Three to six bosons with springs and a Coulomb force in two dimensions: energy bounds

N bosons move in the two-dimensional continuum at zero total momentum, with H = Σpᵢ²/2m + Σv(rᵢⱼ) and
v(r) = r² + 1/r.
Units are ħ = m = 1. Bound the ground-state energy E for N = 3 to 6.

Bounds are rounded outwards (lower ones down, upper ones up), with pair levels rounded down, and ⟨h⟩ and its terms up. Percentages come from the printed numbers, and those after ≤ are rounded up.

Pair bounds. E is at least the number of pairs times the lowest level of h = −a∇² + v. Dropping each pair's overall motion gives a = 1/(N − 1); the Hall–Post identity Σ(pᵢ − pⱼ)² = NΣpᵢ² − (Σpᵢ)² drops nothing and gives a = 2/N. From above, exp(−Σrᵢⱼ²/2Ns) gives each pair ⟨h⟩ = a/2s + 2 s + √(π/2)/√s. Percentages are gaps to the best upper bound, relative to the last trial state's ⟨T⟩, which is in the table of moments.

N = 3. With a = 0.5, E ≥ 3 × 3.041 = 9.123 (35%); with a ≈ 0.6667, E ≥ 3 × 3.210 = 9.630 (6.9%, 0.02 s). At s = 0.647, E ≤ 3 × (0.5152 + 2.8522) = 10.1022; a function of Σrᵢⱼ² reaches 9.9047.

N = 4. With a ≈ 0.3333, E ≥ 6 × 2.841 = 17.046 (56%); with a = 0.5, E ≥ 6 × 3.041 = 18.246 (16%, <0.01 s). At s = 0.608, E ≤ 6 × (0.4112 + 2.8234) = 19.4076; a function of Σrᵢⱼ² reaches 19.1058.

N = 5. With a = 0.25, E ≥ 10 × 2.720 = 27.200 (74%); with a = 0.4, E ≥ 10 × 2.926 = 29.260 (25%, 0.02 s). At s = 0.582, E ≤ 10 × (0.3437 + 2.8069) = 31.5060; a function of Σrᵢⱼ² reaches 31.0843.

N = 6. With a = 0.2, E ≥ 15 × 2.637 = 39.555 (91%); with a ≈ 0.3333, E ≥ 15 × 2.841 = 42.615 (37%, <0.01 s). At s = 0.565, E ≤ 15 × (0.2950 + 2.7974) = 46.3860; a function of Σrᵢⱼ² reaches 45.8336.

Upper bounds from sums of K Gaussians exp(−Σcᵢⱼrᵢⱼ²), symmetrized as needed:
system | K | E ≤ | gap to the best lower bound | time
N = 3 | 1 | 10.103 | 26% | 0.02 s
N = 3 | 4 | 9.764 | 7.4% | 0.1 s
N = 3 | 12 | 9.756 | 6.9% | 0.3 s
N = 3 | 32 | 9.756 | 6.9% | 2.3 s
N = 4 | 1 | 19.408 | 39% | 0.01 s
N = 4 | 4 | 18.734 | 16% | 0.4 s
N = 4 | 10 | 18.715 | 16% | 1.6 s
N = 4 | 24 | 18.713 | 16% | 9.0 s
N = 5 | 1 | 31.505 | 52% | 0.03 s
N = 5 | 2 | 30.551 | 30% | 0.4 s
N = 5 | 6 | 30.360 | 26% | 6.3 s
N = 5 | 14 | 30.348 | 25% | 30 s
N = 6 | 1 | 46.386 | 67% | 0.1 s
N = 6 | 2 | 44.995 | 42% | 4.3 s
N = 6 | 4 | 44.710 | 37% | 26 s
N = 6 | 7 | 44.670 | 37% | 107 s
Temple's inequality is not used, as it needs ⟨H²⟩, which for this potential and these states diverges.

Uncertified moments, in h's lowest level / in the last trial state:
N | ⟨T⟩ | rms r | R: probability of r < R
3 | 1.895 / 1.815 | 1.132 / 1.134 | 0.47: 0.099 / 0.114; 1: 0.496 / 0.506; 1.8: 0.943 / 0.936
4 | 3.267 / 2.993 | 1.093 / 1.098 | 0.48: 0.102 / 0.130; 0.98: 0.501 / 0.517; 1.7: 0.938 / 0.924
5 | 4.878 / 4.280 | 1.067 / 1.074 | 0.48: 0.099 / 0.139; 0.96: 0.498 / 0.519; 1.7: 0.951 / 0.933
6 | 6.711 / 5.618 | 1.047 / 1.057 | 0.49: 0.102 / 0.152; 0.95: 0.501 / 0.524; 1.6: 0.938 / 0.912
Dividing ⟨h⟩'s excess by h's even-parity gap bounds the chance that a pair is outside that level: (3.2520 − 3.210)/2.408 ≤ 1.8% for N = 3, (3.1189 − 3.041)/1.970 ≤ 4.0% for N = 4, (3.0348 − 2.926)/1.678 ≤ 6.5% for N = 5 and (2.9780 − 2.841)/1.466 ≤ 9.4% for N = 6.

Results. For N = 3, 9.630 ≤ E ≤ 9.756. For N = 4, 18.246 ≤ E ≤ 18.713. For N = 5, 29.260 ≤ E ≤ 30.348. For N = 6, 42.615 ≤ E ≤ 44.670.